Local energies for the Ising model in a tilted field on a square pyramid

The bonds ⟨ij⟩ are 1–2, 1–4, 1–5, 2–3, 2–5, 3–4, 3–5, 4–5. With Pauli matrices, H = Σ J ZᵢZⱼ − Σ h Xᵢ − Σ b Zᵢ. Enclose the lowest eigenvalue E₀ for
  (a) J = 1; h = 4; b = 1
  (b) J = 2; h = 4; b = 3

Bounds are rounded outwards (lower ones down, upper ones up). Percentages come from the rounded numbers as printed.

(a) No off-diagonal element is positive, so by Perron–Frobenius some ground state is nonnegative and has every symmetry. Up to the site permutations (1 2 3 4) and (1 3), the amplitudes (with their weights) are ψ₁ on ↑↑↑↑↑ (1), ψ₂ on ↓↑↑↑↑ (4), ψ₃ on ↑↑↑↑↓ (1), ψ₄ on ↓↓↑↑↑ (4), ψ₅ on ↓↑↓↑↑ (2), ψ₆ on ↓↑↑↑↓ (4), ψ₇ on ↓↓↓↑↑ (4), ψ₈ on ↓↓↑↑↓ (4), ψ₉ on ↓↑↓↑↓ (2), ψ₁₀ on ↓↓↓↓↑ (1), ψ₁₁ on ↓↓↓↑↓ (4), ψ₁₂ on ↓↓↓↓↓ (1). The weight w counts the configurations that share an amplitude. H is symmetric for the squared norm Σ wψ², and ⟨H⟩ = Σ wψ(Hψ)/Σ wψ². On the amplitudes, H acts as
  (Hψ)₁ = 3ψ₁ − 16ψ₂ − 4ψ₃
  (Hψ)₂ = −4ψ₁ − ψ₂ − 8ψ₄ − 4ψ₅ − 4ψ₆
  (Hψ)₃ = −4ψ₁ − 3ψ₃ − 16ψ₆
  (Hψ)₄ = −8ψ₂ − ψ₄ − 8ψ₇ − 4ψ₈
  (Hψ)₅ = −8ψ₂ − 5ψ₅ − 8ψ₇ − 4ψ₉
  (Hψ)₆ = −4ψ₂ − 4ψ₃ − 3ψ₆ − 8ψ₈ − 4ψ₉
  (Hψ)₇ = −8ψ₄ − 4ψ₅ − ψ₇ − 4ψ₁₀ − 4ψ₁₁
  (Hψ)₈ = −4ψ₄ − 8ψ₆ + ψ₈ − 8ψ₁₁
  (Hψ)₉ = −4ψ₅ − 8ψ₆ − 3ψ₉ − 8ψ₁₁
  (Hψ)₁₀ = −16ψ₇ + 3ψ₁₀ − 4ψ₁₂
  (Hψ)₁₁ = −4ψ₇ − 8ψ₈ − 4ψ₉ + 5ψ₁₁ − 4ψ₁₂
  (Hψ)₁₂ = −4ψ₁₀ − 16ψ₁₁ + 13ψ₁₂
The row sums are −17, −21, −23, −21, −25, −23, −21, −19, −23, −17, −15, −7, so E₀ ≥ −25 (Gershgorin).

For any positive ψ, the lowest level is a weighted average of the entry-by-entry ratios Hψ/ψ, as the overlap of ψ with that nonnegative ground state shows. So the least ratio is a lower bound (Barta), while ⟨H⟩ is an upper bound. ψ = (4, 5, 5, 5, 6, 5, 5, 4, 5, 4, 3, 2) gives Hψ = (−88, −105, −111, −101, −130, −107, −97, −80, −103, −76, −65, −38), with ratios of about −22, −21, −22.2, −20.2, −21.67, −21.4, −19.4, −20, −20.6, −19, −21.67, −19. The least gives E₀ ≥ −111/5 = −22.2, and ⟨H⟩ = (−352 − 2100 − 555 − 2020 − 1560 − 2140 − 1940 − 1280 − 1030 − 304 − 780 − 76)/(16 + 100 + 25 + 100 + 72 + 100 + 100 + 64 + 50 + 16 + 36 + 4) ≤ −20.6983.

ψ = (13, 15, 17, 14, 18, 16, 13, 12, 15, 10, 9, 6) gives Hψ = (−269, −315, −359, −286, −374, −332, −273, −244, −317, −202, −187, −106), with ratios of about −20.69, −21, −21.12, −20.43, −20.78, −20.75, −21, −20.33, −21.13, −20.2, −20.78, −17.67. The least gives E₀ ≥ −317/15 ≥ −21.1334, and ⟨H⟩ = (−3497 − 18900 − 6103 − 16016 − 13464 − 21248 − 14196 − 11712 − 9510 − 2020 − 6732 − 636)/(169 + 900 + 289 + 784 + 648 + 1024 + 676 + 576 + 450 + 100 + 324 + 36) ≤ −20.7553.

Hence −21.1334 ≤ E₀ ≤ −20.7553, a gap of 2.4% of the trial energy's depth below the best unsymmetrized configuration (at −5). Numerically (uncertified) E₀ ≈ −20.7609, so the lower bound has 99% of the slack.

(b) Now
  (Hψ)₁ = ψ₁ − 16ψ₂ − 4ψ₃
  (Hψ)₂ = −4ψ₁ − 5ψ₂ − 8ψ₄ − 4ψ₅ − 4ψ₆
  (Hψ)₃ = −4ψ₁ − 9ψ₃ − 16ψ₆
  (Hψ)₄ = −8ψ₂ − 3ψ₄ − 8ψ₇ − 4ψ₈
  (Hψ)₅ = −8ψ₂ − 11ψ₅ − 8ψ₇ − 4ψ₉
  (Hψ)₆ = −4ψ₂ − 4ψ₃ − 7ψ₆ − 8ψ₈ − 4ψ₉
  (Hψ)₇ = −8ψ₄ − 4ψ₅ − ψ₇ − 4ψ₁₀ − 4ψ₁₁
  (Hψ)₈ = −4ψ₄ − 8ψ₆ + 3ψ₈ − 8ψ₁₁
  (Hψ)₉ = −4ψ₅ − 8ψ₆ − 5ψ₉ − 8ψ₁₁
  (Hψ)₁₀ = −16ψ₇ + 9ψ₁₀ − 4ψ₁₂
  (Hψ)₁₁ = −4ψ₇ − 8ψ₈ − 4ψ₉ + 13ψ₁₁ − 4ψ₁₂
  (Hψ)₁₂ = −4ψ₁₀ − 16ψ₁₁ + 31ψ₁₂
The row sums are −19, −25, −29, −23, −31, −27, −21, −17, −25, −11, −7, 11, so E₀ ≥ −31.

ψ = (4, 5, 6, 4, 6, 5, 3, 3, 4, 2, 2, 1) gives Hψ = (−100, −117, −150, −88, −146, −119, −75, −63, −100, −34, −30, −9), with ratios of about −25, −23.4, −25, −22, −24.33, −23.8, −25, −21, −25, −17, −15, −9. The least gives E₀ ≥ −25, and ⟨H⟩ = (−400 − 2340 − 900 − 1408 − 1752 − 2380 − 900 − 756 − 800 − 68 − 240 − 9)/(16 + 100 + 36 + 64 + 72 + 100 + 36 + 36 + 32 + 4 + 16 + 1) ≤ −23.3001.

ψ = (12, 14, 19, 11, 18, 14, 9, 7, 12, 5, 4, 2) gives Hψ = (−288, −334, −443, −245, −430, −334, −205, −167, −276, −107, −96, −22), with ratios of about −24, −23.86, −23.32, −22.27, −23.89, −23.86, −22.78, −23.86, −23, −21.4, −24, −11. The least gives E₀ ≥ −24, and ⟨H⟩ = (−3456 − 18704 − 8417 − 10780 − 15480 − 18704 − 7380 − 4676 − 6624 − 535 − 1536 − 44)/(144 + 784 + 361 + 484 + 648 + 784 + 324 + 196 + 288 + 25 + 64 + 4) ≤ −23.4622.

Hence −24 ≤ E₀ ≤ −23.4622, a gap of 4.3% of the trial energy's depth below the best unsymmetrized configuration (at −11). Numerically E₀ ≈ −23.4871, so the lower bound has 95% of the slack.